Density-matrix bounds for triplet borylcarbene (H₂BCH) as it twists about B–C, (4e, 5o)

The model geometry, chosen for the triplet, is planar Cs, with these bond lengths in Å: B–C 1.51; C–H1 1.09; B–H2 1.21; B–H3 1.20. Angles: H2–B–C 120°, H3–B–C 121°, H1–C–B 145°. Dihedral: H2–B–C–H1 0°. From there the two halves turn rigidly about B–C, until the dihedral H1–C–B–H2 is θ = 0°, 20°, 40°, 55°, 70°, 80° and 90°. At each point H is the Coulomb Hamiltonian of 4 electrons in the 5 natural orbitals of a triplet CASSCF/cc-pVDZ solution, with 5 inner orbitals kept full. This finite model is defined by its integrals in double precision, and its lower bounds say nothing about the continuum.

Orbitals at 0° (main atomic weights):
1: σ(B–C); B 2p 32%, C 2s 30%, C 2p 28%
2: on C; C 2p 86%, C 2s 8%
3: π(B–C); C 2p 80%, B 2p 19%
4: σ*(B–C); B 2p 32%, C 2s 25%, B 2s 23%
5: π*(B–C); B 2p 63%, C 2p 18%, non-valence 19%

E(θ) is H's lowest triplet eigenvalue, in millihartree (mEh) from −64.192 hartree. The correlation energy will mean its depth below Φ, the high-spin determinant of these orbitals with most weight in that state. How do the lower bounds hold up along this path, and what do they prove about its shape?

Energy bounds are rounded outwards (lower ones down, upper ones up). The gaps and percentages that follow come from the printed numbers, and are rounded up where marked ≤.

⟨H⟩ is linear in the one- and two-electron density matrices (the moments), so its minimum under conditions that every state obeys is a lower bound, here certified in interval arithmetic. The minimizing moments are called the optimum. With annihilators a, occupations n = a†a and their total N, ⟨B†B⟩ ≥ 0 for any linear combination B of monomials aa (D), a†a† (Q) or a†a (G). For aaa (T1) or a†aa (T2), the three-electron terms cancel in ⟨B†B + BB†⟩ ≥ 0. With S_z = S = 1, the sum rules are ⟨X(N↑ − 3)⟩ = ⟨X(N↓ − 1)⟩ = ⟨XS₊⟩ = 0 for X = 1 or a†a.

Full CI gives the trial state Ψ, which is numerically exact, so the gaps below are the lower bounds' own slack.
θ | natural occupations | weight of Φ | correlation energy | E ≤
0° | 1.98 1.00 0.99 0.02 0.01 | 0.99 | 21.5 | −21.320
20° | 1.98 1.00 0.99 0.02 0.01 | 0.99 | 21.6 | −20.326
40° | 1.98 1.00 1.00 0.02 0.01 | 0.99 | 21.8 | −17.694
55° | 1.98 1.00 1.00 0.02 0.01 | 0.98 | 22.0 | −15.261
70° | 1.98 1.00 1.00 0.02 0.01 | 0.98 | 22.2 | −13.164
80° | 1.98 1.00 1.00 0.02 0.01 | 0.98 | 22.3 | −12.282
90° | 1.98 1.00 1.00 0.02 0.01 | 0.98 | 22.4 | −11.975

Lower bounds, with each gap as a share of the correlation energy:
θ | DQ | DQG | DQG+T1 | DQG+T1+T2
0° | −40.87 (91%) | −21.447 (0.59%) | −21.321 (≤ 0.0047%) | −21.321 (≤ 0.0047%)
20° | −39.58 (89%) | −20.456 (0.60%) | −20.327 (≤ 0.0047%) | −20.327 (≤ 0.0047%)
40° | −35.95 (84%) | −17.817 (0.56%) | −17.695 (≤ 0.0046%) | −17.695 (≤ 0.0046%)
55° | −32.19 (77%) | −15.361 (0.45%) | −15.262 (≤ 0.0046%) | −15.262 (≤ 0.0046%)
70° | −28.50 (69%) | −13.241 (0.35%) | −13.165 (≤ 0.0046%) | −13.165 (≤ 0.0046%)
80° | −26.85 (65%) | −12.349 (0.30%) | −12.283 (≤ 0.0045%) | −12.283 (≤ 0.0045%)
90° | −26.26 (64%) | −12.038 (0.28%) | −11.976 (≤ 0.0045%) | −11.976 (≤ 0.0045%)
mean seconds | 0.1 | 0.2 | 0.3 | 1.7

Next is the DQG optimum, uncertified. An eigenvalue is the least value of a condition's mean square over B with coefficients of norm 1 (– if above −10⁻⁵).
θ | DQG gap | largest difference from Ψ's occupations | T1 eigenvalue | T2 eigenvalue | gap closed by T1
0° | 0.127 | 0.0003 | −0.00024 | −0.00037 | 99.2%
20° | 0.130 | 0.0003 | −0.00023 | −0.00036 | 99.2%
40° | 0.123 | 0.0003 | −0.00021 | −0.00032 | 99.2%
55° | 0.100 | 0.0002 | −0.00013 | −0.00017 | 99%
70° | 0.077 | 0.0002 | −0.00010 | −0.00011 | 99%
80° | 0.067 | 0.0002 | −0.00009 | −0.00010 | 99%
90° | 0.063 | 0.0002 | −0.00009 | −0.00010 | 98%

At 0°, Ψ has the leading weights |21100⟩ 0.986, |11011⟩ 0.0052, |01120⟩ 0.0040 (digits are occupations of that point's natural orbitals, in order). The DQG optimum violates T1, for example on orbitals 1 [σ(B–C)], 3 [π(B–C)], 4 [σ*(B–C)] and 5 [π*(B–C)]. Take B₁ = a₅↑a₄↓a₄↑, B₂ = a₃↑a₁↓a₁↑ and B₃ = a₅↑a₄↓a₁↑, with {B₁†, B₂} = 0 (braces are anticommutators).
rounded mean of | Ψ | DQG
{B₁†, B₁} = n₄↑n₄↓n₅↑ + (1−n₄↑)(1−n₄↓)(1−n₅↑) = 1 − n₄↑ − n₄↓ − n₅↑ + n₄↑n₄↓ + n₄↑n₅↑ + n₄↓n₅↑ | 0.98608 | 0.98617
{B₂†, B₂} = n₁↑n₁↓n₃↑ + (1−n₁↑)(1−n₁↓)(1−n₃↑) | 0.98608 | 0.98601
{B₃†, B₃} = n₁↑n₄↓n₅↑ + (1−n₁↑)(1−n₄↓)(1−n₅↑) | 0.00398 | 0.00386
{B₁†, B₃} = [n₄↓n₅↑ − (1−n₄↓)(1−n₅↑)]a†₄↑a₁↑ = −(1 − n₄↓ − n₅↑)a†₄↑a₁↑ | 0.02359 | 0.02366
{B₂†, B₃} = [n₁↑ + (1−n₁↑)]a†₁↓a†₃↑a₅↑a₄↓ = a†₁↓a†₃↑a₅↑a₄↓ | −0.05780 | −0.05814
For B = B₁ − 2B₂ − 33B₃, the last column gives ⟨B†B + BB†⟩ = 0.98617 + 4×0.98601 + 1089×0.00386 − 66×0.02366 − 132×0.05814 = −0.10229, against 0.07808 in Ψ. Alone, this 3×3 block gives E ≥ −21.440, closing 5.5% of the gap.

That optimum also violates T2, for example on orbitals 1 [σ(B–C)], 2 [on C], 3 [π(B–C)] and 5 [π*(B–C)]. Take B₁ = a†₃↓a₃↑a₂↑, B₂ = a†₅↓a₃↑a₁↑, B₃ = a†₃↓a₃↑a₁↑ and B₄ = a†₁↓a₅↑a₃↑.
rounded mean of | Ψ | DQG
{B₁†, B₁} = n₂↑n₃↑(1−n₃↓) + (1−n₂↑)(1−n₃↑)n₃↓ = n₃↓ + n₂↑n₃↑ − n₂↑n₃↓ − n₃↑n₃↓ | 0.99152 | 0.99136
{B₂†, B₂} = n₁↑n₃↑(1−n₅↓) + (1−n₁↑)(1−n₃↑)n₅↓ | 0.98835 | 0.98827
{B₃†, B₃} = n₁↑n₃↑(1−n₃↓) + (1−n₁↑)(1−n₃↑)n₃↓ | 0.98759 | 0.98751
{B₄†, B₄} = (1−n₁↓)n₃↑n₅↑ + n₁↓(1−n₃↑)(1−n₅↑) | 0.00123 | 0.00113
{B₁†, B₂} = −[n₃↑ + (1−n₃↑)]a†₂↑a†₅↓a₃↓a₁↑ = −a†₂↑a†₅↓a₃↓a₁↑ | −0.00049 | −0.00047
{B₁†, B₃} = [n₃↑(1−n₃↓) − (1−n₃↑)n₃↓]a†₂↑a₁↑ = (n₃↑ − n₃↓)a†₂↑a₁↑ | 0.00079 | 0.00072
{B₁†, B₄} = [n₃↑ + (1−n₃↑)]a†₁↓a†₂↑a₅↑a₃↓ = a†₁↓a†₂↑a₅↑a₃↓ | 0.02803 | 0.02787
{B₂†, B₃} = −[n₁↑n₃↑ − (1−n₁↑)(1−n₃↑)]a†₃↓a₅↓ = (1 − n₁↑ − n₃↑)a†₃↓a₅↓ | 0.00016 | 0.00016
{B₂†, B₄} = [n₃↑ + (1−n₃↑)]a†₁↑a†₁↓a₅↓a₅↑ = a†₁↑a†₁↓a₅↓a₅↑ | −0.01718 | −0.01679
{B₃†, B₄} = −[n₃↑ + (1−n₃↑)]a†₁↑a†₁↓a₅↑a₃↓ = −a†₁↑a†₁↓a₅↑a₃↓ | 0.01005 | 0.01046
For B = 3B₁ − 2B₂ + B₃ − 99B₄, the last column gives ⟨B†B + BB†⟩ = 9×0.99136 + 4×0.98827 + 0.98751 + 9801×0.00113 + 12×0.00047 + 6×0.00072 − 594×0.02787 − 4×0.00016 − 396×0.01679 − 198×0.01046 = −0.32742, against 0.48688 in Ψ. Alone, this 4×4 block gives E ≥ −21.445, closing 1.6% of the gap.

At 20°, where the DQG gap is largest in mEh, Ψ has the leading weights |21100⟩ 0.986, |11011⟩ 0.0050, |01120⟩ 0.0039. The DQG optimum violates T1, for example on orbitals 1 [σ(B–C)], 3 [π(B–C)], 4 [σ*(B–C)] and 5 [π*(B–C)]. Take B₁ = a₅↑a₄↓a₄↑, B₂ = a₃↑a₁↓a₁↑ and B₃ = a₅↑a₄↓a₁↑, with {B₁†, B₂} = 0.
rounded mean of | Ψ | DQG
{B₁†, B₁} = n₄↑n₄↓n₅↑ + (1−n₄↑)(1−n₄↓)(1−n₅↑) = 1 − n₄↑ − n₄↓ − n₅↑ + n₄↑n₄↓ + n₄↑n₅↑ + n₄↓n₅↑ | 0.98591 | 0.98599
{B₂†, B₂} = n₁↑n₁↓n₃↑ + (1−n₁↑)(1−n₁↓)(1−n₃↑) | 0.98589 | 0.98581
{B₃†, B₃} = n₁↑n₄↓n₅↑ + (1−n₁↑)(1−n₄↓)(1−n₅↑) | 0.00394 | 0.00382
{B₁†, B₃} = [n₄↓n₅↑ − (1−n₄↓)(1−n₅↑)]a†₄↑a₁↑ = −(1 − n₄↓ − n₅↑)a†₄↑a₁↑ | 0.02496 | 0.02499
{B₂†, B₃} = [n₁↑ + (1−n₁↑)]a†₁↓a†₃↑a₅↑a₄↓ = a†₁↓a†₃↑a₅↑a₄↓ | 0.05670 | 0.05702
For B = B₁ + 2B₂ − 33B₃, the last column gives ⟨B†B + BB†⟩ = 0.98599 + 4×0.98581 + 1089×0.00382 − 66×0.02499 − 132×0.05702 = −0.08677, against 0.08837 in Ψ. Alone, this 3×3 block gives E ≥ −20.450, closing 4.6% of the gap.

That optimum also violates T2, for example on orbitals 1 [σ(B–C)], 2 [on C], 3 [π(B–C)] and 4 [σ*(B–C)]. Take B₁ = a†₂↓a₃↑a₂↑, B₂ = a†₄↓a₃↑a₁↑, B₃ = a†₄↓a₃↑a₂↑ and B₄ = a†₁↓a₄↑a₃↑.
rounded mean of | Ψ | DQG
{B₁†, B₁} = n₂↑(1−n₂↓)n₃↑ + (1−n₂↑)n₂↓(1−n₃↑) = n₂↓ − n₂↑n₂↓ + n₂↑n₃↑ − n₂↓n₃↑ | 0.991600 | 0.991473
{B₂†, B₂} = n₁↑n₃↑(1−n₄↓) + (1−n₁↑)(1−n₃↑)n₄↓ | 0.987350 | 0.987331
{B₃†, B₃} = n₂↑n₃↑(1−n₄↓) + (1−n₂↑)(1−n₃↑)n₄↓ | 0.987030 | 0.986847
{B₄†, B₄} = (1−n₁↓)n₃↑n₄↑ + n₁↓(1−n₃↑)(1−n₄↑) | 0.004901 | 0.004935
{B₁†, B₂} = −[n₃↑ + (1−n₃↑)]a†₂↑a†₄↓a₂↓a₁↑ = −a†₂↑a†₄↓a₂↓a₁↑ | −0.001655 | −0.001688
{B₁†, B₃} = −[n₂↑n₃↑ − (1−n₂↑)(1−n₃↑)]a†₄↓a₂↓ = (1 − n₂↑ − n₃↑)a†₄↓a₂↓ | 0.000352 | 0.000344
{B₁†, B₄} = [n₃↑ + (1−n₃↑)]a†₁↓a†₂↑a₄↑a₂↓ = a†₁↓a†₂↑a₄↑a₂↓ | 0.026227 | 0.026429
{B₂†, B₃} = [n₃↑(1−n₄↓) − (1−n₃↑)n₄↓]a†₁↑a₂↑ = (n₃↑ − n₄↓)a†₁↑a₂↑ | −0.000454 | −0.000553
{B₂†, B₄} = [n₃↑ + (1−n₃↑)]a†₁↑a†₁↓a₄↓a₄↑ = a†₁↑a†₁↓a₄↓a₄↑ | −0.062017 | −0.062819
{B₃†, B₄} = −[n₃↑ + (1−n₃↑)]a†₁↓a†₂↑a₄↓a₄↑ = −a†₁↓a†₂↑a₄↓a₄↑ | 0.015609 | 0.015789
For B = 3B₁ − 7B₂ + 2B₃ − 111B₄, the last column gives ⟨B†B + BB†⟩ = 9×0.991473 + 49×0.987331 + 4×0.986847 + 12321×0.004935 + 42×0.001688 + 12×0.000344 − 666×0.026429 + 28×0.000553 − 1554×0.062819 − 444×0.015789 = −0.088249, against 0.952341 in Ψ. Alone, this 4×4 block gains next to nothing.

At 90°, Ψ has the leading weights |21100⟩ 0.983, |11110⟩ 0.0076, |01120⟩ 0.0032. The DQG optimum violates T1, for example on orbitals 2 [C 2p], 4 [σ*(B–C)] and 5 [mixed]. Take B₁ = a₅↑a₂↓a₂↑ and B₂ = a₄↑a₂↓a₂↑.
rounded mean of | Ψ | DQG
{B₁†, B₁} = n₂↑n₂↓n₅↑ + (1−n₂↑)(1−n₂↓)(1−n₅↑) = 1 − n₂↑ − n₂↓ − n₅↑ + n₂↑n₂↓ + n₂↑n₅↑ + n₂↓n₅↑ | 0.000000 | −0.000003
{B₂†, B₂} = n₂↑n₂↓n₄↑ + (1−n₂↑)(1−n₂↓)(1−n₄↑) | 0.000000 | −0.000004
{B₁†, B₂} = [n₂↑n₂↓ − (1−n₂↑)(1−n₂↓)]a†₅↑a₄↑ = −(1 − n₂↑ − n₂↓)a†₅↑a₄↑ | 0.000000 | 0.000010
The last column's −0.000004 for B₂ is already impossible, and the cross term makes it worse. For B = B₁ − B₂, ⟨B†B + BB†⟩ = −0.000003 − 0.000004 − 2×0.000010 = −0.000027, against 0.000000 in Ψ. Alone, this 2×2 block, the better of two tried, gives E ≥ −12.036, closing 3.2% of the gap.

One point's lower bound and another's upper bound enclose E(90°) − E(0°), which the trial energies put at 9.345.
conditions | at least | at most | width over that
DQG | −12.038 − (−21.320) = 9.282 | −11.975 − (−21.447) = 9.472 | 2.0%
DQG+T1 | −11.976 − (−21.320) = 9.344 | −11.975 − (−21.321) = 9.346 | 0.021%
DQG+T1+T2 | −11.976 − (−21.320) = 9.344 | −11.975 − (−21.321) = 9.346 | 0.021%
DQG proves that 0° is the lowest of these points in this orbital space, whereas DQ cannot rule out 20°, 40°, 55°, 70°, 80° or 90°.